Raising a lower bound a few operators at a time: the valence electrons of GaB⁺ at 3.60 Å

GaB⁺, with its nuclei 3.60 Å apart along z. We keep 5 electrons in 8 localized ROHF/def2-TZVP orbitals of the doublet, and freeze the other 30. Filled in the mean field: 1 = s(Ga), 2 = s(B). Half filled: 3 = px(B). Empty: 4 = py(Ga), 5 = px(Ga), 6 = pz(Ga), 7 = pz(B), 8 = py(B).

Let a_p and b_p remove an up and a down electron from orbital p, and E_pq = a_p†a_q + b_p†b_q. Then H = Σ h_pq E_pq + ½ Σ (pq|rs) (E_pq E_rs − δ_qr E_ps) is defined by these rounded integrals, with h_pq = h_qp and (pq|rs) = (qp|rs) = (rs|pq). Any others are set to zero. That can drop small repulsion integrals, apart from their mean field, which we add to h. With that and the rounding, this H is only a model of the active space. Energies are in millihartree.
h11 = −1565, h22 = −1797, h33 = −1529, h44 = −1199, h55 = −1203, h66 = −1244, h77 = −1567, h88 = −1549, h12 = −19, h16 = −91, h17 = 14, h26 = 38, h27 = 61, h35 = 27, h48 = −4, h67 = 24
(11|11) = 389, (11|22) = 151, (11|33) = 146, (11|44) = 330, (11|55) = 329, (11|66) = 333, (11|77) = 149, (11|88) = 143, (22|22) = 458, (22|33) = 437, (22|44) = 143, (22|55) = 146, (22|66) = 164, (22|77) = 455, (22|88) = 451, (33|33) = 448, (33|44) = 139, (33|55) = 143, (33|66) = 157, (33|77) = 420, (33|88) = 416, (44|44) = 317, (44|55) = 280, (44|66) = 283, (44|77) = 141, (44|88) = 138, (55|55) = 314, (55|66) = 282, (55|77) = 144, (55|88) = 140, (66|66) = 320, (66|77) = 162, (66|88) = 155, (77|77) = 490, (77|88) = 435, (88|88) = 480
(14|14) = 69, (15|15) = 68, (16|16) = 70, (23|23) = 91, (26|26) = 7, (27|27) = 96, (28|28) = 94, (35|35) = 5, (36|36) = 2, (37|37) = 24, (38|38) = 24, (45|45) = 18, (46|46) = 18, (56|56) = 18, (67|67) = 2, (68|68) = 2, (78|78) = 25
(11|12) = −2, (11|16) = 2, (11|17) = 13, (11|26) = 15, (11|27) = −24, (11|35) = 15, (11|48) = −2, (11|67) = 3, (22|12) = 3, (22|16) = 31, (22|17) = −11, (22|26) = −35, (22|27) = −11, (22|35) = −30, (22|48) = −2, (22|67) = 6, (33|12) = 2, (33|16) = 28, (33|17) = −9, (33|26) = −33, (33|27) = −3, (33|35) = −32, (33|48) = −2, (33|67) = 5, (44|16) = 2, (44|17) = 10, (44|26) = 12, (44|27) = −21, (44|35) = 12, (44|48) = −2, (44|67) = 2, (55|16) = 2, (55|17) = 10, (55|26) = 12, (55|27) = −20, (55|35) = 14, (55|67) = 2, (66|17) = 7, (66|26) = 14, (66|27) = −27, (66|35) = 11, (66|67) = 2, (77|12) = 3, (77|16) = 31, (77|17) = −12, (77|26) = −34, (77|27) = 9, (77|35) = −29, (77|48) = −2, (77|67) = 5, (88|12) = 2, (88|16) = 28, (88|17) = −10, (88|26) = −36, (88|35) = −29, (88|48) = −3, (88|67) = 5
(12|16) = 6, (12|27) = −4, (13|15) = 5, (14|28) = 5, (14|47) = 4, (14|78) = −2, (15|23) = 6, (15|25) = −2, (15|36) = 2, (15|57) = 4, (16|27) = −9, (17|35) = 2, (23|25) = −9, (23|36) = −10, (23|56) = 5, (23|57) = −2, (24|46) = 2, (26|35) = 5, (26|67) = −2, (27|35) = −4, (27|48) = −2, (27|67) = −7, (28|46) = 3, (28|68) = −12, (28|78) = 3, (36|56) = 2, (37|57) = −2, (38|58) = −3

E₀ is the lowest energy of this finite-basis H for 5 electrons with total spin 1/2. ⟨H⟩ is linear in the moments γ_pq = ⟨E_pq⟩ and Γ(pq|rs) = ⟨E_pq E_rs⟩ − δ_qr γ_ps, the spin-free one- and two-electron reduced density matrices (RDMs). As H is real, we can take the state to be real, with γ_pq = γ_qp and Γ(pq|rs) = Γ(rs|pq) = Γ(qp|sr). Minimizing ⟨H⟩ over all values of the moments that meet a chosen set of necessary conditions is a semidefinite program, and gives a lower bound (the variational 2-RDM method, or bootstrap).

Our operators are the excitations E_pq, the triplet excitations M_pq = √6 b_p†a_q, the singlet pairs S_pq = b_q a_p + b_p a_q, the triplet pairs T_pq = √6 a_q a_p, the hole pairs S† and T†, and c_p = √2 a_p and c†. The square roots only clear fractions. Averaging a state over all directions of its spin leaves γ and Γ unchanged, so we always do so, for trial states too. Then γ and Γ determine the averages of our operators' products. Normal ordering gives
⟨E_pq†E_rs⟩ = δ_pr γ_qs + Γ(qp|rs)
⟨M_pq†M_rs⟩ = 3δ_pr γ_qs − Γ(qp|rs) − 2Γ(qs|rp)
⟨S_pq†S_rs⟩ = Γ(pr|qs) + Γ(ps|qr)
⟨T_pq†T_rs⟩ = Γ(pr|qs) − Γ(ps|qr)
For holes, add 2δ_pq w_rs + 2δ_rs w_pq − δ_ps w_rq − δ_rq w_ps to each Γ(pq|rs), where w = δ − γ.

The N-representability conditions that we impose are:
- Sum rules, two for the number of electrons and one for the total spin: Σ γ_pp = 5, Σ_r Γ(pq|rr) = 4γ_pq and Σ Γ(pq|qp) = −4.
- Box bounds: 0 ≤ γ_pp ≤ 2, 0 ≤ Γ(pp|qq) ≤ 4, and any other γ is within ±1 and Γ within ±2.
- ⟨A†A⟩ ≥ 0 for each single operator A above.
- The square O†O has ⟨O†O⟩ ≥ 0 for every real combination O of the operators in a chosen basis, so that their moment matrix ⟨A†B⟩ is positive semidefinite. It has a block for each type of operator, and the constant 1 counts as type E. Complete blocks give the P (S, T), Q (S†, T†) and G (E, M) conditions.

This H is small enough to diagonalize, so we do that first. To make a trial state, we take the main kets of the exact lowest state, and optimize and round their amplitudes. This trial state, which we don't normalize, gives an upper bound. In its kets, pq creates the singlet pair a_p†b_q† + a_q†b_p†, pp creates a_p†b_p†, and a lone p creates a_p†.
ψ = 50|11 22 7⟩ − 16|11 22 6⟩ − 8|11 33 7⟩ − 8|11 88 7⟩ − 5|22 44 7⟩ − 5|22 55 7⟩ − 5|22 66 7⟩ + 3|11 88 6⟩ + 2|11 33 6⟩ + 2|11 77 2⟩ + 2|11 77 6⟩ + 2|22 44 6⟩ + 2|22 55 6⟩ − |11 66 2⟩ + |17 22 6⟩ + |33 44 7⟩ + |33 55 7⟩ + |44 88 7⟩ + |55 88 7⟩ + |66 88 7⟩
Its energy is U ≈ −5792.384, and its correlation energy, counted from the determinant of its most occupied natural orbitals, is 51. The orbitals hold 1.94, 1.90, 0.05, 0.02, 0.02, 0.11, 0.91 and 0.05 electrons. By the gap we mean U minus the lower bound, and by a gain or loss a rise or fall of the lower bound. We also solve with complete blocks beforehand, and use that bound and E₀ to judge our progress and decide when to stop.

We start from 21 operators, and add 50 by a quick search that, after each solve, takes the candidate with the highest estimated gain per operator. That gives this basis:
Block E: all but E13, E18, E21, E24, E32, E34, E36, E37, E38, E43, E44, E45, E47, E48, E52, E54, E58, E68, E71, E76, E78, E81, E83, E85 and E86
Block M: M11, M21, M22, M26, M28, M33, M35, M45, M54, M82, M88
Block S: S22, S28, S66, S77, S88
Block S†: S22†, S26†, S28†, S33†, S35†, S77†, S88†
Block T: T28
Block T†: T28†
Block c: c2, c6, c7, c8
Block c†: c2†, c8†
The bound is then −5951.4.

At each step we look for single operators or small groups that would rule out the current minimizer, and shortlist them, mainly by cheap estimates that use ψ. We try each candidate by solving again, and keep the one that raises the bound most per operator. Those that we show or work through are picked afterwards: the winner, and a sample that favours large gains and violations. Choices are made before rounding, and ties or very near ties are broken arbitrarily. Gains, losses and computed bounds follow from the rounded gaps, so a very small gain or loss shows as zero. Moments, matrix entries, weights and other diagnostics are each rounded from unrounded values, so they can disagree in the last digits, or show as zero when small. Numbers are computed in floating point unless they are called proved. Proved bounds are rounded outwards, and the windows between them come from the printed numbers, as do percentages. By the minimizer we mean the optimal moments, taken near their analytic centre if they aren't unique.

In tables, O combines the new operators, and perhaps some already in the basis, so that its square has a negative average at the minimizer.

Steps 1 to 6, showing only what we keep:
step | gap | add | O | ⟨O†O⟩ | in ψ | gain
1 | 159.0 | S33 | S33 + S66 | −8.0 | 0.13 | 19.5
2 | 139.5 | E76 | E76 − 0.7 E26 + 0.5 E77 | −1.1 | 0.05 | 18.9
3 | 120.6 | S11†, S44†, S55†, S66† | S11† + 0.3 S44† + 0.3 S55† + 0.3 S66† | −1.3 | 0.49 | 36.0
4 | 84.6 | S26 | S88 − 0.9 S26 | −1.6 | 0.18 | 7.4
5 | 77.2 | E32 | E23 + 0.3 E32 | −0.11 | 0.041 | 7.5
6 | 69.7 | E48 | E48 − E84 | −2.4 | 0.07 | 6.2

The dual solution is a certificate: it writes ⟨H⟩ as the bound plus nonnegative terms, such as weighted squares. A term's slack is its value in ψ, so the slacks add up to the gap and show where the bound, or ψ, falls short. In a tight certificate, an operator's square can therefore have a large weight only if the operator nearly annihilates ψ. A certificate's split into squares isn't unique, so squares that we quote in different places can come from different splits. If a square averages to −v at the minimizer, forcing it up to zero should raise the bound by about kv²/2, where k is its stiffness. A new operator often gains more than that, since it allows other squares too. One extra solve gives the stiffness of every square: 1/k = gᵀ(∇²Φ)⁻¹g, where g is the gradient of that average with respect to the independent moments, and Φ = −μ Σ log det is the interior-point solver's barrier, summed over the blocks and scalar inequalities, at the central path's point with μ = gap/200.

Step 7. The gap is 63.5. We try 30 candidates, and show 9.
(a) The minimizer has Γ(28|87) = −0.80 (0.00 in ψ; coefficient 6 in ⟨H⟩, counting every term with this moment), γ88 = 0.21, Γ(28|82) = −0.15 and Γ(78|87) = −0.05. For O = E28 + 0.9 E78,
⟨O†O⟩ = [γ88 + Γ(28|82)] + 0.81[γ88 + Γ(78|87)] + 1.8Γ(28|87) = 0.06 + 0.13 − 1.44 = −1.25, against 0.07 in ψ.
Adding E78 would give the enlarged matrix the lowest eigenvalue −0.92, whose eigenvector's square has stiffness 17, which suggests a gain of 7.2. It gains 5.6.
(b) The minimizer has Γ(38|58) = 1.07 (0.00 in ψ; coefficient −6 in ⟨H⟩), Γ(33|55) = 0, Γ(35|53) = 0 and Γ(88|88) = 0.05. For O = S35 − S88,
⟨O†O⟩ = [Γ(33|55) + Γ(35|53)] + 2Γ(88|88) − 4Γ(38|58) = 0.00 + 0.10 − 4.28 = −4.18, against 0.10 in ψ.
Adding S35 would give eigenvalue −2.1 and stiffness 2.8, so we expect 6.2. It gains 3.2.
Gains from other candidates: E13 → 0.9; E36 → 1.6; M17 → 1.0; M27 → 2.0; M38 and M85 → 2.2; M78 → 0.9; T78 → 1.1.
We keep E78, which moves an electron from py(B) to pz(B). Since E78 takes an electron from the nearly empty py(B), it nearly annihilates ψ, and its square averages to only 0.028 there. The new certificate has E78 in the square of E28 − 0.69 E14 + 0.18 E82 + 0.06 E78 + …, with weight 46, and its cross terms with E78 supply 5.1 of the coefficient 6 of Γ(28|87) in ⟨H⟩.

Step 8. The gap is 57.9. We try 31 candidates, and show 13.
Slack in each block or other part of the certificate, leaving out any that rounds to zero: single operators 3, E 40, M 1, S 3, S† 11.
Terms with most slack, taking at most one from each block: the square of E22 + 0.97 E77 + 0.92 E88 − 2.52 + … with weight 187 has 12; the square of S22† + 0.34 S88† + 0.24 S77† − 0.22 S35† + … with weight 20 has 6.
(a) The minimizer has Γ(13|57) = 0.85 (0.00 in ψ; coefficient 0 in ⟨H⟩), Γ(11|55) = 0.02, Γ(15|51) = −0.02, Γ(17|53) = 0.02, Γ(33|77) = 0.11 and Γ(37|73) = −0.11. For O = T15 − 0.9 T37,
⟨O†O⟩ = [Γ(11|55) − Γ(15|51)] + 0.81[Γ(33|77) − Γ(37|73)] − 1.8[Γ(13|57) − Γ(17|53)] = 0.04 + 0.18 − 1.49 = −1.27, against 0.05 in ψ.
Adding T15 and T37 would give eigenvalue −0.71 and stiffness 2.1, so we expect 0.5. They gain 0.1, though neither helps alone.
(b) The minimizer has Γ(24|46) = −0.64 (0.00 in ψ; coefficient 4 in ⟨H⟩), γ44 = 0.08, γ66 = 0.22, Γ(22|66) = 0.24, Γ(26|44) = 0.00, Γ(26|62) = −0.08 and Γ(44|44) = 0. For O = M26 − M44,
⟨O†O⟩ = [3γ66 − 2Γ(22|66) − Γ(26|62)] + [3γ44 − 3Γ(44|44)] + 2[2Γ(24|46) + Γ(26|44)] = 0.26 + 0.24 − 2.56 = −2.06, against 0.02 in ψ.
Adding M44 would give eigenvalue −1.2 and stiffness 1.5, so we expect 1.1. It gains 1.4.
(c) The minimizer has Γ(38|58) = 0.95 (0.00 in ψ; coefficient −6 in ⟨H⟩), Γ(33|55) = 0, Γ(35|53) = 0 and Γ(88|88) = 0.05. For O = S35 − S88,
⟨O†O⟩ = [Γ(33|55) + Γ(35|53)] + 2Γ(88|88) − 4Γ(38|58) = 0.00 + 0.10 − 3.80 = −3.70, against 0.10 in ψ.
Adding S35 would give eigenvalue −1.9 and stiffness 2.7, so we expect 4.9. It gains 2.6.
Gains from other candidates: E13 → 0.9; E21 → 2.2; E24 → 1.7; E36 → 1.6; E58 and E83 → 1.3; E71 → 1.7; M17 → 0.9; M38 and M85 → 1.6; S16 → 0.6; S17 → 1.3.
We keep S35, which takes a singlet pair from px(B) and px(Ga). Since S35 takes an electron from the nearly empty px(Ga), it nearly annihilates ψ, and its square averages to only 0.0007 there. The new certificate has S35 in the square of S35 − 0.21 S33 − 0.14 S88 + 0.13 S66 + …, with weight 7.3, and its cross terms with S35 supply −4.1 of the coefficient −6 of Γ(38|58) in ⟨H⟩.

Step 9. The gap is 55.3. We try 30 candidates, and show 11.
(a) The minimizer has Γ(34|54) = 0.93 (0.00 in ψ; coefficient 0 in ⟨H⟩), γ33 = 0.16, γ44 = 0.09, Γ(33|44) = 0, Γ(34|43) = 0, Γ(44|55) = 0.05 and Γ(45|54) = −0.05. For O = M43 + M54,
⟨O†O⟩ = [3γ33 − 2Γ(33|44) − Γ(34|43)] + [3γ44 − 2Γ(44|55) − Γ(45|54)] − 6Γ(34|54) = 0.48 + 0.22 − 5.58 = −4.88, against 0.20 in ψ.
Adding M43 would give eigenvalue −2.5 and stiffness 0.44, so we expect 1.4. It gains 0.7.
(b) The minimizer has γ55 = 0.07. For O = M34 + M45,
⟨O†O⟩ = [3γ44 − 2Γ(33|44) − Γ(34|43)] + [3γ55 − 2Γ(44|55) − Γ(45|54)] − 6Γ(34|54) = 0.27 + 0.16 − 5.58 = −5.15, against 0.12 in ψ.
Adding M34 would give eigenvalue −2.6 and stiffness 0.46, so we expect 1.6. It gains 0.8.
(c) The minimizer has Γ(14|74) = −0.47 (0.00 in ψ; coefficient 8 in ⟨H⟩), γ77 = 0.44 (0.91 in ψ), Γ(14|41) = −0.04 and Γ(47|74) = 0.03. For O = E14 + 0.6 E47,
⟨O†O⟩ = [γ44 + Γ(14|41)] + 0.36[γ77 + Γ(47|74)] + 1.2Γ(14|74) = 0.05 + 0.17 − 0.56 = −0.34, against 0.35 in ψ.
Adding E47 would give eigenvalue −0.32 and stiffness 7.2, so we expect 0.4. It gains 2.2.
Gains from other candidates: E21 → 2.1; E34 and E45 → 0.8; E43 and E54 → 0.7; M44 → 1.2; S15 and S37 → 0.3; S17 → 1.4; S44 → 1.4; S17† → 1.0.
We keep E47, which moves an electron from pz(B) to py(Ga). The operator E47 + 3.1 E46 takes an electron from the combination of orbitals φ7 + 3.1φ6 (where φ_p is orbital p), which holds only 0.020 electrons. So its square averages to only 0.21 in ψ, against 0.90 for E47 alone. The new certificate has E47 in the square of E14 + 0.18 E46 + 0.18 E64 + 0.14 E47 + …, with weight 24, and its cross terms with E47 supply 6.7 of the coefficient 8 of Γ(14|74) in ⟨H⟩.

Step 10. The gap is 53.1. We try 29 candidates, and show 12.
(a) The minimizer has Γ(24|47) = 0.81 (0.00 in ψ; coefficient 0 in ⟨H⟩) and Γ(24|46) = −0.67 (0.00 in ψ; coefficient 4 in ⟨H⟩). For A = S24, B = S47 and C = S46,
⟨A†A⟩ = Γ(22|44) + Γ(24|42) = 0.06
⟨A†B⟩ = Γ(24|47) + Γ(27|44) = 0.82, ⟨B†B⟩ = Γ(44|77) + Γ(47|74) = 0
⟨A†C⟩ = Γ(24|46) + Γ(26|44) = −0.67, ⟨B†C⟩ = Γ(44|67) + Γ(46|74) = 0.02, ⟨C†C⟩ = Γ(44|66) + Γ(46|64) = 0
So O = A − 0.8B + 0.7C has ⟨O†O⟩ = −2.2, against 0.03 in ψ.
Adding S24, S46 and S47 would give eigenvalue −1.1 and stiffness 3.1, so we expect 1.9. They gain 1.8, and separately they gain 0.0, 0.0 and 0.0.
(b) The minimizer has γ77 = 0.47 (0.91 in ψ), γ17 = 0.13 (−0.01 in ψ; coefficient 28 in ⟨H⟩), Γ(12|27) = 0.15 (0.01 in ψ; coefficient −8 in ⟨H⟩), γ11 = 1.85, Γ(12|21) = −1.72 and Γ(27|72) = −0.40. For O = E27 − 0.9 E21,
⟨O†O⟩ = [γ77 + Γ(27|72)] + 0.81[γ11 + Γ(12|21)] − 1.8[γ17 + Γ(12|27)] = 0.07 + 0.11 − 0.50 = −0.32, against 0.13 in ψ.
Adding E21 would give eigenvalue −0.26 and stiffness 15, so we expect 0.5. It gains 2.2.
Gains from other candidates: E24 → 2.1; E34 and E45 → 0.8; E71 → 2.0; M34 → 0.8; M43 → 0.7; S16 → 1.0; S44 → 1.1; S55 → 0.9; S68 → 1.0; S12† → 0.4.
We keep E21, which moves an electron from s(Ga) to s(B). The new certificate has E21 in the square of E22 + 0.82 E33 + 0.42 E27 − 0.4 E21 − 1.98 + …, with weight 17, and its cross terms with E21 supply −5.8 of the coefficient −8 of Γ(12|27) in ⟨H⟩.

Step 11. The gap is 50.9. We try 29 candidates, and show 11.
(a) The minimizer has Γ(24|47) = 0.82 (0.00 in ψ; coefficient 0 in ⟨H⟩), Γ(22|44) = 0.10, Γ(24|42) = −0.05, Γ(27|44) = 0.01, Γ(44|77) = 0.03 and Γ(47|74) = −0.03. For O = T47 − 0.9 T24,
⟨O†O⟩ = [Γ(44|77) − Γ(47|74)] + 0.81[Γ(22|44) − Γ(24|42)] − 1.8[Γ(24|47) − Γ(27|44)] = 0.06 + 0.12 − 1.46 = −1.28, against 0.07 in ψ.
Adding T24 and T47 would give eigenvalue −0.77 and stiffness 3.0, so we expect 0.9. They gain 0.6, and separately they gain 0.0 and 0.0.
(b) The minimizer has γ44 = 0.05. For O = E24 − E74,
⟨O†O⟩ = [γ44 + Γ(24|42)] + [γ44 + Γ(47|74)] − 2Γ(24|47) = 0.00 + 0.02 − 1.64 = −1.62, against 0.01 in ψ.
Adding E24 would give eigenvalue −1.1 and stiffness 4.9, so we expect 3.0. It gains 2.2.
Gains from other candidates: E36 → 1.2; M34 → 0.9; M43 → 0.8; M44 → 2.1; M55 → 0.4; M66 → 1.3; S11 → 0.5; S44 → 1.2; S68 → 1.2.
We keep E24, which moves an electron from py(Ga) to s(B). The new certificate has E24 in the square of E24 + 0.26 E64 + 0.13 E46 + …, with weight 8.0, and its cross terms with E24 supply 2.0 of the coefficient 4 of Γ(24|64) in ⟨H⟩.

Step 12. The gap is 48.7. We try 31 candidates, and show 9.
(a) The minimizer has Γ(34|54) = 1.06 (0.00 in ψ; coefficient 0 in ⟨H⟩), Γ(33|55) = 0.01, Γ(35|53) = 0.01 and Γ(44|44) = 0. For O = S35 − S44,
⟨O†O⟩ = [Γ(33|55) + Γ(35|53)] + 2Γ(44|44) − 4Γ(34|54) = 0.02 + 0.00 − 4.24 = −4.22, against 0.04 in ψ.
Adding S44 would give eigenvalue −2.4 and stiffness 0.50, so we expect 1.4. It gains 1.7.
(b) The minimizer has γ44 = 0.07, γ55 = 0.08, Γ(33|44) = 0, Γ(34|43) = 0, Γ(44|55) = 0.04 and Γ(45|54) = −0.04. For O = M34 + M45,
⟨O†O⟩ = [3γ44 − 2Γ(33|44) − Γ(34|43)] + [3γ55 − 2Γ(44|55) − Γ(45|54)] − 6Γ(34|54) = 0.21 + 0.20 − 6.36 = −5.95, against 0.12 in ψ.
Adding M34 would give eigenvalue −3.0 and stiffness 0.42, so we expect 1.9. It gains 0.9.
(c) The minimizer has Γ(17|71) = −0.18 (−0.88 in ψ; coefficient 0 in ⟨H⟩), γ11 = 1.869, γ77 = 0.44, Γ(11|11) = 1.868, Γ(11|77) = 0.75 and Γ(77|77) = 0.06. For O = M11 + 0.3 M77,
⟨O†O⟩ = [3γ11 − 3Γ(11|11)] + 0.09[3γ77 − 3Γ(77|77)] − 0.6[Γ(11|77) + 2Γ(17|71)] = 0.003 + 0.103 − 0.234 = −0.128, against 0.25 in ψ.
Adding M77 would give eigenvalue −0.14 and stiffness 41, so we expect 0.4. It gains 1.5.
Gains from other candidates: E34 and E45 → 0.9; E36 → 1.2; M43 → 0.8; S17 → 0.8; S27 → 0.5; T15 and T37 → 0.2.
We keep S44, which takes a singlet pair from py(Ga). The new certificate has S44 in the square of S44 + 0.25 S66 + 0.1 S88 + 0.07 S26 + …, with weight 9.5, and its cross terms with S44 supply 10 of the coefficient 18 of Γ(46|46) in ⟨H⟩.

Step 13. The gap is 47.0. We try 30 candidates, and show 6.
The off-diagonal moments that lower the minimizer's energy most, relative to ψ, are Γ(28|82) = −0.33 (0.00 in ψ; coefficient 94 in ⟨H⟩), Γ(27|27) = −0.31 (−0.02 in ψ; coefficient 96 in ⟨H⟩) and Γ(26|77) = 0.17 (0.00 in ψ; coefficient −68 in ⟨H⟩).
add | lowest eigenvector of the enlarged matrix | eigenvalue −v | eigenvector's square in ψ | k | kv²/2 | gain
E68 | 0.8 E28 − 0.6 E68 + 0.2 E64 + 0.1 E82 + … | −0.21 | 0.018 | 1.4 | <0.1 | 2.1
M66 | 0.6 M26 − 0.5 M66 + 0.4 M35 + 0.4 M88 + … | −0.21 | 0.082 | 35 | 0.8 | 1.2
S55 | 0.7 S55 + 0.7 S88 + 0.1 S66 + 0.1 S44 + … | −0.79 | 0.041 | 0.18 | 0.1 | 1.4
T16, T17 | 0.8 T16 + 0.6 T17 | −0.21 | 0.28 | 25 | 0.6 | 0.3
T16, T17, T35 | 0.7 T16 − 0.6 T35 + 0.4 T17 | −0.60 | 0.073 | 1.6 | 0.3 | 0.5
T17, T67 | T67 + 0.3 T17 | −0.093 | 0.22 | 110 | 0.5 | 0.7
We keep E68, which moves an electron from py(B) to pz(Ga).

Step 14. The gap is 44.9. We try 30 candidates, and show 8.
(a) The minimizer has Γ(26|62) = 0.05 (−0.11 in ψ; coefficient 7 in ⟨H⟩), γ22 = 1.784 (1.90 in ψ), γ66 = 0.16, Γ(22|22) = 1.783, Γ(22|66) = 0.19 and Γ(66|66) = 0.04. For O = M22 + 0.6 M66,
⟨O†O⟩ = [3γ22 − 3Γ(22|22)] + 0.36[3γ66 − 3Γ(66|66)] − 1.2[Γ(22|66) + 2Γ(26|62)] = 0.00 + 0.13 − 0.35 = −0.22, against 0.11 in ψ.
Adding M66 would give eigenvalue −0.31 and stiffness 25, so we expect 1.2. It gains 1.9.
(b) The minimizer has Γ(22|77) = 0.91 (1.72 in ψ). For A = S27†, B = S11† and C = S66†,
⟨A†A⟩ = 2 − γ22 − γ77 + Γ(22|77) + Γ(27|72) = 0.04
⟨A†B⟩ = 2Γ(12|17) = 0.10, ⟨B†B⟩ = 4 − 4γ11 + 2Γ(11|11) = 0.26
⟨A†C⟩ = 2Γ(26|76) = 0.49, ⟨B†C⟩ = 2Γ(16|16) = −0.54, ⟨C†C⟩ = 4 − 4γ66 + 2Γ(66|66) = 3.46
So O = A − 0.6B − 0.2C has ⟨O†O⟩ = −0.17, against 0.15 in ψ.
Adding S27† would give eigenvalue −0.22 and stiffness 16, so we expect 0.4. It gains 0.4.
Gains from other candidates: M27 → 0.7; M58 and M85 → 0.1; M76 → 0.5; S11 → 2.1; S17 → 0.7; S55 → 1.7.
We keep S11, which takes a singlet pair from s(Ga). To see why S44 and S11 go together, note that S44|22 44 7⟩ = S11|11 22 7⟩. These kets have amplitudes −5 and 50 in ψ, so they cancel in S44 + 0.1 S11. Its square averages to 0.00061 in ψ, against 0.041 for S44 alone. The new certificate has S11 in the square of S44 + 0.68 S66 + 0.24 S26 + 0.23 S11 + …, with weight 12, and its cross terms with S11 supply 10 of the coefficient 69 of Γ(14|14) in ⟨H⟩.

Step 15. The gap is 42.8. We try 30 candidates, and show 11.
Terms with most slack: the square of E22 + 0.95 E77 + 0.92 E88 − 2.52 + … with weight 186 has 11; the square of S11† + 0.16 S55† + 0.15 S66† + 0.14 S44† + … with weight 65 has 2.9.
(a) The minimizer has Γ(22|48) = 0.213 (0.00 in ψ; coefficient −4 in ⟨H⟩), Γ(22|44) = 0.06, Γ(22|88) = 0.28, Γ(24|42) = −0.05, Γ(24|82) = −0.100 and Γ(28|82) = −0.15. For O = S24 − 0.6 S28,
⟨O†O⟩ = [Γ(22|44) + Γ(24|42)] + 0.36[Γ(22|88) + Γ(28|82)] − 1.2[Γ(22|48) + Γ(24|82)] = 0.010 + 0.047 − 0.136 = −0.079, against 0.019 in ψ.
Adding S24 would give eigenvalue −0.061 and stiffness 32, so we expect 0.1. It gains 0.1.
(b) The minimizer has Γ(58|58) = −0.14 (0.00 in ψ; coefficient 0 in ⟨H⟩), Γ(55|55) = 0 and Γ(88|88) = 0.07. For O = S55 + 0.8 S88,
⟨O†O⟩ = 2Γ(55|55) + 1.28Γ(88|88) + 3.2Γ(58|58) = 0.00 + 0.09 − 0.45 = −0.36, against 0.11 in ψ.
Adding S55 would give eigenvalue −0.46 and stiffness 1.8, so we expect 0.2. It gains 3.9.
(c) The minimizer has Γ(15|63) = −0.57 (0.00 in ψ; coefficient 4 in ⟨H⟩), Γ(11|66) = 0.19, Γ(13|65) = 0.01, Γ(16|61) = −0.10, Γ(33|55) = 0.00 and Γ(35|53) = 0.00. For O = S35 + 0.9 S16,
⟨O†O⟩ = [Γ(33|55) + Γ(35|53)] + 0.81[Γ(11|66) + Γ(16|61)] + 1.8[Γ(13|65) + Γ(15|63)] = 0.00 + 0.07 − 1.01 = −0.94, against 0.075 in ψ.
Adding S16 would give eigenvalue −0.57 and stiffness 1.4, so we expect 0.2. It gains 0.8.
Gains from other candidates: E36 → 2.0; M13 and M56 → 0.5; M13, M56 and M75 → 0.5; M16 → 0.2; M17 → 0.9; M66 → 1.7; S17 → 0.8; S27† → 0.3.
We keep S55, which takes a singlet pair from px(Ga). Note that S55|22 55 7⟩ = S11|11 22 7⟩. These kets have amplitudes −5 and 50 in ψ, so they cancel in S55 + 0.1 S11. Its square averages to 0.00061 in ψ, against 0.041 for S55 alone. The new certificate has S55 in the square of S55 + 0.24 S35 + 0.22 S66 + 0.19 S11 + …, with weight 17, and its cross terms with S55 supply 15 of the coefficient 18 of Γ(56|56) in ⟨H⟩.

Step 16. The gap is 38.9. We try 30 candidates, and show 13.
(a) The minimizer has Γ(15|63) = −0.62 (0.00 in ψ; coefficient 4 in ⟨H⟩), Γ(11|66) = 0.22, Γ(13|65) = −0.05, Γ(16|61) = −0.12, Γ(33|55) = 0.00 and Γ(35|53) = 0.00. For O = S35 + 0.9 S16,
⟨O†O⟩ = [Γ(33|55) + Γ(35|53)] + 0.81[Γ(11|66) + Γ(16|61)] + 1.8[Γ(13|65) + Γ(15|63)] = 0.00 + 0.08 − 1.21 = −1.13, against 0.08 in ψ.
Adding S16 would give eigenvalue −0.65 and stiffness 1.8, so we expect 0.4. It gains 1.3.
(b) The minimizer has Γ(14|68) = −0.21 (0.00 in ψ; coefficient 0 in ⟨H⟩) and Γ(68|86) = −0.11 (0.00 in ψ; coefficient 2 in ⟨H⟩). For A = E86, B = E14 and C = E87,
⟨A†A⟩ = γ66 + Γ(68|86) = 0.05
⟨A†B⟩ = Γ(14|68) = −0.21, ⟨B†B⟩ = γ44 + Γ(14|41) = 0.04
⟨A†C⟩ = γ67 + Γ(68|87) = −0.33, ⟨B†C⟩ = Γ(14|78) = 0.02, ⟨C†C⟩ = γ77 + Γ(78|87) = 0.52
So O = A + 0.7B + 0.4C has ⟨O†O⟩ = −0.39, against 0.038 in ψ.
Adding E86 would give eigenvalue −0.31 and stiffness 4.6, so we expect 0.2. It gains 0.4.
(c) The minimizer has γ55 = 0.06, γ66 = 0.16, Γ(15|51) = −0.02 and Γ(36|63) = −0.02. For O = E15 + 0.9 E36,
⟨O†O⟩ = [γ55 + Γ(15|51)] + 0.81[γ66 + Γ(36|63)] + 1.8Γ(15|63) = 0.04 + 0.11 − 1.12 = −0.97, against 0.11 in ψ.
Adding E36 would give eigenvalue −0.55 and stiffness 21, so we expect 3.2. It gains 2.0.
Gains from other candidates: E71 → 1.0; M17 → 0.6; M66 → 1.8; M77 → 0.9; M84 → 0.2; S24 → 0.1; S27 → 1.6; S48 → 0.2; S27† → 0.3; T24 → 0.1.
We keep E36, which moves an electron from pz(Ga) to px(B). The new certificate has E36 in the square of E23 − 0.53 E15 + 0.42 E65 − 0.26 E36 + …, with weight 14, and its cross terms with E36 supply 3.9 of the coefficient 4 of Γ(15|63) in ⟨H⟩.

Step 17. The gap is 36.9. We try 29 candidates, and show 11.
Slack by part: single operators 2.5, E 27.9, M 0.5, S 3.2, S† 2.8.
(a) The minimizer has Γ(46|86) = −0.10 (0.00 in ψ; coefficient 0 in ⟨H⟩), Γ(44|88) = 0, Γ(48|84) = 0 and Γ(66|66) = 0.05. For O = S48 + 0.8 S66,
⟨O†O⟩ = [Γ(44|88) + Γ(48|84)] + 1.28Γ(66|66) + 3.2Γ(46|86) = 0.00 + 0.06 − 0.32 = −0.26, against 0.024 in ψ.
Adding S48 would give eigenvalue −0.25 and stiffness 1.6, so we expect 0.1. It gains 0.3.
(b) The minimizer has Γ(13|57) = 0.39 (0.00 in ψ; coefficient 0 in ⟨H⟩), γ77 = 0.62 (0.91 in ψ), Γ(17|71) = −0.42 (−0.88 in ψ; coefficient 0 in ⟨H⟩), γ55 = 0.05, Γ(11|77) = 1.14, Γ(17|53) = 0.01, Γ(33|55) = 0.00 and Γ(35|53) = 0.00. For O = M17 + 0.9 M35,
⟨O†O⟩ = [3γ77 − 2Γ(11|77) − Γ(17|71)] + 0.81[3γ55 − 2Γ(33|55) − Γ(35|53)] − 1.8[2Γ(13|57) + Γ(17|53)] = 0.00 + 0.12 − 1.42 = −1.30, against 0.13 in ψ.
Adding M17 would give eigenvalue −0.79 and stiffness 0.20, so we expect 0.1. It gains 0.6.
(c) The minimizer has Γ(26|76) = 0.24 (0.02 in ψ; coefficient −4 in ⟨H⟩), Γ(22|77) = 0.99 (1.72 in ψ) and Γ(27|72) = −0.56. For O = S66 − 0.7 S27,
⟨O†O⟩ = 2Γ(66|66) + 0.49[Γ(22|77) + Γ(27|72)] − 2.8Γ(26|76) = 0.10 + 0.21 − 0.67 = −0.36, against 0.41 in ψ.
Adding S27 would give eigenvalue −0.31 and stiffness 9.0, so we expect 0.4. It gains 1.7.
Gains from other candidates: E13 → 0.4; E71 → 1.1; M66 → 1.7; M67 → 0.8; S15 and S37 → 0.0; S17 → 0.9; S16† and S27† → 2.3; T24 → 0.1.
We keep S27, which takes a singlet pair from s(B) and pz(B).

Step 18. The gap is 35.2. We try 31 candidates, and show 8.
(a) The minimizer has Γ(26|67) = −0.16 (0.00 in ψ; coefficient −4 in ⟨H⟩) and Γ(17|76) = 0.26 (0.04 in ψ; coefficient 0 in ⟨H⟩). For A = E76, B = E26, C = E77 and D = E71,
⟨A†A⟩ = γ66 + Γ(67|76) = 0.253
⟨A†B⟩ = Γ(26|67) = −0.163, ⟨B†B⟩ = γ66 + Γ(26|62) = 0.141
⟨A†C⟩ = γ67 + Γ(67|77) = −0.207, ⟨B†C⟩ = Γ(26|77) = 0.086, ⟨C†C⟩ = γ77 + Γ(77|77) = 0.64
⟨A†D⟩ = γ16 + Γ(17|76) = 0.274, ⟨B†D⟩ = Γ(17|26) = 0.031, ⟨C†D⟩ = γ17 + Γ(17|77) = 0.21, ⟨D†D⟩ = γ11 + Γ(17|71) = 1.50
So O = A + 0.9B + 0.3C − 0.2D has ⟨O†O⟩ = −0.032, against 0.055 in ψ.
Adding E71 would give eigenvalue −0.073 and stiffness 220, so we expect 0.6. It gains 1.3.
(b) The minimizer has Γ(17|67) = −0.14 (0.00 in ψ; coefficient 0 in ⟨H⟩), Γ(11|66) = 0.25, Γ(16|61) = −0.15 and Γ(77|77) = 0.04. For O = S16 + S77,
⟨O†O⟩ = [Γ(11|66) + Γ(16|61)] + 2Γ(77|77) + 4Γ(17|67) = 0.10 + 0.08 − 0.56 = −0.38, against 0.10 in ψ.
Adding S16 would give eigenvalue −0.30 and stiffness 1.1, so we expect less than 0.1. It gains 1.3.
Gains from other candidates: E52 → 0.4; M17 → 0.4; M66 → 1.1; S24 → 0.1; S67 → 0.3; T26 and T67 → 0.7.
We keep E71, which moves an electron from s(Ga) to pz(B).

Step 19. The gap is 33.9. We try 30 candidates, and show 8.
(a) The minimizer has γ22 = 1.79 (1.90 in ψ) and Γ(26|62) = −0.01 (−0.11 in ψ; coefficient 7 in ⟨H⟩). For A = M22, B = M66 and C = M35,
⟨A†A⟩ = 3γ22 − 3Γ(22|22) = 0.00
⟨A†B⟩ = −Γ(22|66) − 2Γ(26|62) = −0.20, ⟨B†B⟩ = 3γ66 − 3Γ(66|66) = 0.35
⟨A†C⟩ = −Γ(22|35) − 2Γ(23|52) = 0.00, ⟨B†C⟩ = −Γ(35|66) − 2Γ(36|65) = 0.22, ⟨C†C⟩ = 3γ55 − 2Γ(33|55) − Γ(35|53) = 0.17
So O = A + 0.6B − 0.5C has ⟨O†O⟩ = −0.20, against 0.12 in ψ.
Adding M66 would give eigenvalue −0.20 and stiffness 40, so we expect 0.8. It gains 1.2.
(b) The minimizer has Γ(13|57) = 0.33 (0.00 in ψ; coefficient 0 in ⟨H⟩), γ77 = 0.53 (0.91 in ψ), Γ(17|71) = −0.37 (−0.88 in ψ; coefficient 0 in ⟨H⟩), γ55 = 0.06, Γ(11|77) = 0.95, Γ(17|53) = 0.00, Γ(33|55) = 0.00 and Γ(35|53) = 0.00. For O = M17 + 0.9 M35,
⟨O†O⟩ = [3γ77 − 2Γ(11|77) − Γ(17|71)] + 0.81[3γ55 − 2Γ(33|55) − Γ(35|53)] − 1.8[2Γ(13|57) + Γ(17|53)] = 0.06 + 0.15 − 1.19 = −0.98, against 0.13 in ψ.
Adding M17 would give eigenvalue −0.62 and stiffness 0.15, so we expect less than 0.1. It gains 0.1.
(c) The minimizer has γ22 = 1.79 (1.90 in ψ). For A = M22 and B = M55,
⟨A†A⟩ = 3γ22 − 3Γ(22|22) = 0.003
⟨A†B⟩ = −Γ(22|55) − 2Γ(25|52) = −0.044, ⟨B†B⟩ = 3γ55 − 3Γ(55|55) = 0.07
So O = A + 0.5B has ⟨O†O⟩ = −0.024, against 0.0050 in ψ.
Adding M55 would give eigenvalue −0.046 and stiffness 31, so we expect less than 0.1. It gains 0.2.
Gains from other candidates: E86 → 0.6; M12 → 0.3; M76 → 0.4; S36 and S56 → 0.5; T26 and T67 → 0.6.
We keep M66, which flips the spin in pz(Ga). The new certificate has M66 in the square of M11 − 0.71 M22 + 0.43 M35 − 0.32 M66 + …, with weight 11, and its cross terms with M66 supply 14 of the coefficient 70 of Γ(16|61) in ⟨H⟩.

Step 20. The gap is 32.7. We try 48 candidates, and show 10.
Off the diagonal, the energy is lowered most by Γ(27|27) = −0.26 (−0.02 in ψ; coefficient 96 in ⟨H⟩), Γ(28|82) = −0.20 (0.00 in ψ; coefficient 94 in ⟨H⟩), Γ(23|32) = −0.09 (0.00 in ψ; coefficient 91 in ⟨H⟩) and Γ(22|35) = 0.12 (0.00 in ψ; coefficient −60 in ⟨H⟩).
add | eigenvector | −v | in ψ | k | kv²/2 | gain
E86 | 0.7 E86 + 0.4 E14 + 0.3 E87 − 0.3 E74 + … | −0.43 | 0.028 | 4.6 | 0.4 | 0.4
M17 | 0.7 M17 + 0.6 M35 + 0.2 M26 − 0.1 M33 + … | −0.58 | 0.068 | 0.15 | <0.1 | 0.0
M55 | 0.7 M22 + 0.5 M55 − 0.3 M26 − 0.3 M21 + … | −0.038 | 0.031 | 34 | <0.1 | 0.2
M64, M86 | 0.8 M64 − 0.5 M86 + 0.3 M28 − 0.07 M82 | −0.18 | 0.13 | 2.2 | <0.1 | 0.0
S16 | 0.6 S16 + 0.6 S77 − 0.5 S33 − 0.1 S26 + … | −0.25 | 0.070 | 0.78 | <0.1 | 0.6
M67 | 0.7 M66 + 0.5 M67 − 0.3 M88 − 0.2 M35 + … | −0.23 | 0.18 | 8.3 | 0.2 | 0.6
M76 | 0.6 M76 − 0.5 M88 − 0.4 M26 − 0.3 M35 + … | −0.29 | 0.15 | 4.1 | 0.2 | 0.5
T26, T67 | T67 + 0.3 T26 | −0.032 | 0.054 | 380 | 0.2 | 0.3
T35, T67 | 0.7 T35 − 0.7 T67 | −0.069 | 0.017 | 15 | <0.1 | 0.0
T56, T57 | 0.7 T56 − 0.7 T57 | −0.061 | 0.025 | 36 | 0.1 | 0.0
We keep S16, which takes a singlet pair from s(Ga) and pz(Ga). The new certificate has S16 in the square of S44 + 0.99 S66 + 0.79 S55 − 0.53 S16 + …, with weight 5.7.

Step 21. The gap is 32.1. We try 48 candidates, and show 8.
Terms with most slack: the square of E27 + 0.5 E77 + 0.42 E88 − 0.94 + … with weight 92 has 9; the square of S77 + 0.63 S33 + 0.47 S88 + 0.47 S66 + … with weight 14 has 2.3.
add | eigenvector | −v | in ψ | k | kv²/2 | gain
E86 | 0.7 E86 + 0.4 E14 + 0.3 E87 − 0.3 E74 + … | −0.43 | 0.027 | 4.5 | 0.4 | 0.5
M12 | 0.7 M12 + 0.5 M33 + 0.4 M22 − 0.3 M11 + … | −0.21 | 0.087 | 0.51 | <0.1 | 0.3
M16 | 0.7 M16 + 0.6 M33 − 0.5 M35 + 0.1 M21 + … | −0.70 | 0.044 | 0.39 | 0.1 | 0.2
M17 | 0.7 M17 + 0.7 M35 − 0.1 M11 − 0.09 M33 + … | −0.95 | 0.069 | 0.17 | 0.1 | 0.2
M67 | 0.8 M66 + 0.5 M67 − 0.3 M88 − 0.1 M35 + … | −0.36 | 0.21 | 7.9 | 0.5 | 1.0
S17 | 0.5 S17 − 0.5 S33 + 0.5 S16 − 0.4 S77 + … | −0.22 | 0.13 | 1.0 | <0.1 | 0.5
S67 | 0.6 S67 + 0.6 S88 − 0.4 S77 − 0.2 S33 + … | −0.42 | 0.013 | 4.0 | 0.4 | 0.7
T47, T68, T78 | 0.7 T47 − 0.6 T68 + 0.3 T78 + … | −0.16 | 0.034 | 12 | 0.2 | 0.1
We keep M67, which moves an electron from pz(B) to pz(Ga) and flips its spin. The operator M67 + 3.1 M66 takes an electron from the combination of orbitals φ7 + 3.1φ6, which holds only 0.020 electrons. So its square averages to only 0.083 in ψ, against 2.7 for M67 alone. The new certificate has M67 in the square of M22 − 0.53 M11 + 0.26 M66 + 0.11 M67 + …, with weight 26, and its cross terms with M67 supply 2.9 of the coefficient 6 of Γ(11|67) in ⟨H⟩.

Step 22. The gap is 31.1. We try 48 candidates, and show 6.
add | eigenvector | −v | in ψ | k | kv²/2 | gain
E52 | E15 − 0.2 E52 + 0.1 E23 + 0.1 E51 + … | −0.043 | 0.047 | 200 | 0.2 | 0.4
E86 | 0.7 E86 + 0.6 E14 − 0.3 E74 + 0.2 E46 + … | −0.38 | 0.018 | 2.9 | 0.2 | 0.2
M17 | 0.7 M17 + 0.7 M35 − 0.1 M33 + 0.1 M67 + … | −0.86 | 0.11 | 0.14 | 0.1 | 0.2
M27 | 0.6 M22 − 0.5 M66 − 0.5 M11 + 0.4 M27 + … | −0.071 | 0.024 | 83 | 0.2 | 0.4
M77 | 0.6 M66 + 0.6 M11 + 0.3 M67 + 0.3 M77 + … | −0.13 | 0.23 | 31 | 0.3 | 0.5
T15, T36, T37 | 0.7 T37 − 0.7 T15 + 0.3 T36 | −0.31 | 0.026 | 1.1 | 0.1 | 0.0
We keep M77, which flips the spin in pz(B). The new certificate has M77 in the square of M22 − 0.75 M11 + 0.15 M35 − 0.12 M77 + …, with weight 13.

Steps 23 to 25, showing only what we keep:
step | gap | add | O | ⟨O†O⟩ | in ψ | gain
23 | 30.6 | M76 | M76 + 0.5 M77 | −0.29 | 0.12 | 0.6
24 | 30.0 | E52 | E15 − 0.2 E52 + 0.1 E51 | −0.066 | 0.075 | 0.6
25 | 29.36 | M27 | M22 + 0.3 M27 − 0.1 M77 | −0.037 | 0.039 | 0.44

At steps 20 and 25 we also tried adding many operators at once and pruning them, but got no better small group. With 28 operators added, the bound is −5821.30 and the gap is 28.92. We stop here to keep the program small.

To judge what completing one block would gain, we can add up kv²/2 over the negative eigenvectors that it would have at the last minimizer:
block | lowest eigenvalue | Σ kv²/2 | gain
E | −0.47 | 0.12 | 0.72
M | −0.87 | 0.13 | 2.77
S | −0.48 | 0.15 | 2.32
S† | −0.33 | 0.02 | 0.38
T | −0.34 | 0.17 | 0.96
T† | −0.12 | <0.01 | 0.00
Completing every block, which gives all of P, Q and G, would leave a gap of 22.03. Adding the T1 and T2 conditions as well, ⟨O†O + OO†⟩ ≥ 0 for every cubic O, would leave 7.27.

To see which of the first 18 choices still matter, we take each out of the final basis in turn:
operators | gain when added | loss if removed now
S33 | 19.5 | 15.0
E76 | 18.9 | 14.9
S11†, S44†, S55†, S66† | 36.0 | 10.9
S26 | 7.4 | 3.3
E32 | 7.5 | 8.1
E48 | 6.2 | 6.1
E78 | 5.6 | 4.4
S35 | 2.6 | 4.6
E47 | 2.2 | 2.9
E21 | 2.2 | 1.6
E24 | 2.2 | 2.5
S44 | 1.7 | 3.8
E68 | 2.1 | 3.7
S11 | 2.1 | 3.8
S55 | 3.9 | 3.9
E36 | 2.0 | 1.4
S27 | 1.7 | 1.3
E71 | 1.3 | 0.28

A cheaper search takes the candidate with the highest score per operator at each step, without trying the others. Let −v be the lowest eigenvalue that the candidate's block would have at the minimizer, and s the average in ψ of that eigenvector's square. To offset the factors √6, we divide the violations in blocks M, T and T† by 3 before comparing them. From the same start, each score picks up to 13 operators, and stops sooner if it finds no candidate that fits. These are its picks, and the gap after each:
By the violation v: S33 → 139.5; S35 → 134.7; E13 → 132.8; E78 → 127.2; S26 → 122.4; S67 → 117.1; E24 → 116.3; M84 → 112.2; S11 and S44 → 87.0; S55 → 72.6; S17 → 70.1; S16 → 68.1.
By the relative violation v/(v + s): S14 → 159.0; T14 → 158.8; S33 → 139.1; S48 → 134.9; S46 → 134.9; S35 → 130.7; E13 → 128.6; S78 → 125.0; S47 → 124.8; S68 → 124.8; S24 → 124.1; S18 → 124.1; M44 → 121.9.
By their product v²/(v + s): S33 → 139.5; S35 → 134.7; E13 → 132.8; E78 → 127.2; S26 → 122.4; S67 → 117.1; M84 → 113.0; E24 → 112.2; S11 and S44 → 87.0; S55 → 72.6; S16 → 70.5; S11† → 70.4.
The search above left 50.9 after 13 operators.

The sum-of-squares certificate for the conditions that we chose, rounded to rational numbers and verified in exact arithmetic, proves E₀ ≥ −5821.31. These are some of its main squares:
weight | operator | slack
235 | E22 + 0.94 E88 + 0.92 E77 − 2.51 + … | 6.2
83 | E28 + 0.21 E82 − 0.12 E68 + 0.05 E14 + … | 0.6
82 | S11† + 0.14 S66† + 0.12 S44† + 0.12 S55† + … | 1.5
80 | E23 + 0.21 E32 − 0.13 E63 − 0.11 E25 + … | 1.0
47 | S22† + 0.26 S77† + 0.2 S88† + 0.19 S33† + … | 1.8
20 | S88 + 0.26 S22 − 0.23 S26 + 0.21 S33 + … | 0.5
Note that E28|11 88 7⟩ = E82|11 22 7⟩. These kets have amplitudes −8 and 50 in ψ, so they cancel in E28 + 0.16 E82. Its square averages to 0.00042 in ψ, against 0.051 for E28 alone.

With the trial state, we have proved −5821.31 ≤ E₀ ≤ −5792.38, a window of 28.93, or 57% of ψ's correlation energy. Our earlier diagonalization gave E₀ ≈ −5794.71, so the lower bound is off by 26.60 and the upper by 2.33.